Weighted Anderson clusters for a spin-(½, 3/2) Heisenberg strip with two sites, two hexagons and one octagon per cell

Each cell n ∈ ℤ has spins aₙ and bₙ of lengths ½ and 3/2 (ħ = 1), and

H = Σₙ [aₙ·bₙ + aₙ·bₙ₊₁ + bₙ·aₙ₊₂].

Bound the ground-state energy per cell, e, by sharing each coupling among its copies in a finite cluster, equally and then optimally.

Gaps and percentage ranges come from the printed, rounded bounds, and the ranges are rounded outwards (lower ends down, upper ends up).

If the translates of K add up to H, then e is at least K's lowest level. All bounds are verified and rounded outwards. On the consecutive sites a₁, b₁, a₂, b₂, a₃ (written a₁…a₃), equal shares give

K = (1/2) (a₁·b₁ + a₂·b₂) + a₁·b₂ + b₁·a₃.

The sectors of K begin at −3.012 for total spin ½ (6 multiplets), −3.361 for 3/2 (8), −2.451 for 5/2 (7), −0.520 for 7/2 (4) and 2.25 for 9/2 (1). So e ≥ −3.361.

The lowest multiplet has ⟨a₁·b₁⟩ = −0.70 and ⟨a₂·b₂⟩ = −1.23. To first order, moving part of a positive coupling to a copy with a higher mean raises the level. Optimizing and rounding gives

K = a₁·b₁ + a₁·b₂ + b₁·a₃.

The sectors of K begin at −2.635 for total spin ½, −3.197 for 3/2, −3.197 for 5/2, −1.331 for 7/2 and 2.25 for 9/2. The lowest is a root of 256λ⁴ + 768λ³ − 544λ² − 1296λ − 231. So e ≥ −3.197. These shares leave a₂ out altogether.

Matrix-product states of bond dimension χ give e ≤ −2.489 (χ = 2), −2.644 (χ = 4), −2.690 (χ = 8) and −2.691 (χ = 16 to 48). For 6 of the 10 clusters tried, picked by their results, the table has the lower bound with equal shares, that level's total spin, and the bound with optimized shares. A gap is the distance to −2.691 as a fraction of |e| ≈ 2.691.

cluster | spins | states | equal shares | total spin | gap | optimized | gap | time
b₁…b₃ | 5 | 256 | −3.074 | 7/2 | 14% | −3.073 | 14% | 0.02 s
a₁…b₃ | 6 | 512 | −3.074 | 3 | 14% | −3.057 | 14% | 0.05 s
b₁…b₄ | 7 | 2048 | −2.882 | 9/2 | 7.1% | −2.749 | 2.2% | 0.1 s
a₁…b₄ | 8 | 4096 | −2.899 | 4 | 7.7% | −2.748 | 2.1% | 0.2 s
a₁…a₅ | 9 | 8192 | −2.934 | 7/2 | 9.0% | −2.748 | 2.1% | 0.4 s
b₁…b₅ | 9 | 16384 | −2.812 | 11/2 | 4.5% | −2.737 | 1.7% | 0.6 s

So −2.737 ≤ e ≤ −2.691. The lower bound comes from the row b₁…b₅, whose shares are listed below. Optimized, b₁…b₄ already beats the −2.812 of nine spins with equal shares. On b₁…b₄ optimizing gains 0.133. With the rest kept equal, reweighting aₙ·bₙ alone recovers 2% of the unrounded gain; aₙ·bₙ₊₁ alone, 8%; bₙ·aₙ₊₂ alone, 7% (separate gains need not add up).

On b₁…b₅, the rounded shares below, listed from left to right, prove e ≥ −2.737. At the optimum, some state of the lowest level gives all copies of a term one mean. The means are uncertified.

term | copies' means at equal shares | new shares | common mean at the optimum | trial state
aₙ·bₙ | −0.92, −0.79, −0.83, −0.92 | 0.02, 0.48, 0.47, 0.03 | −0.900 | −0.899
aₙ·bₙ₊₁ | −1.03, −0.94, −0.94 | 0.03, 0.52, 0.45 | −0.911 | −0.897
bₙ·aₙ₊₂ | −0.96, −0.94, −1.03 | 0.5, 0.47, 0.03 | −0.925 | −0.896

The classical energy is −2.25, so fluctuations deepen it by 19.6 to 21.7%. Linear spin-wave theory gives −2.6833, above [−2.737, −2.691].

With coupling J on bₙ·aₙ₊₂, the cluster a₁…a₃ has these rounded best shares. The upper bounds use χ ≤ 16.

J | equal-share bound | shares of aₙ·bₙ | e ≥ | e ≤
0.25 | −2.432 | 1, 0 | −2.280 | −2.108
0.5 | −2.740 | 1, 0 | −2.581 | −2.280
1.5 | −3.984 | 1, 0 | −3.819 | −3.166
2 | −4.609 | 1, 0 | −4.442 | −3.683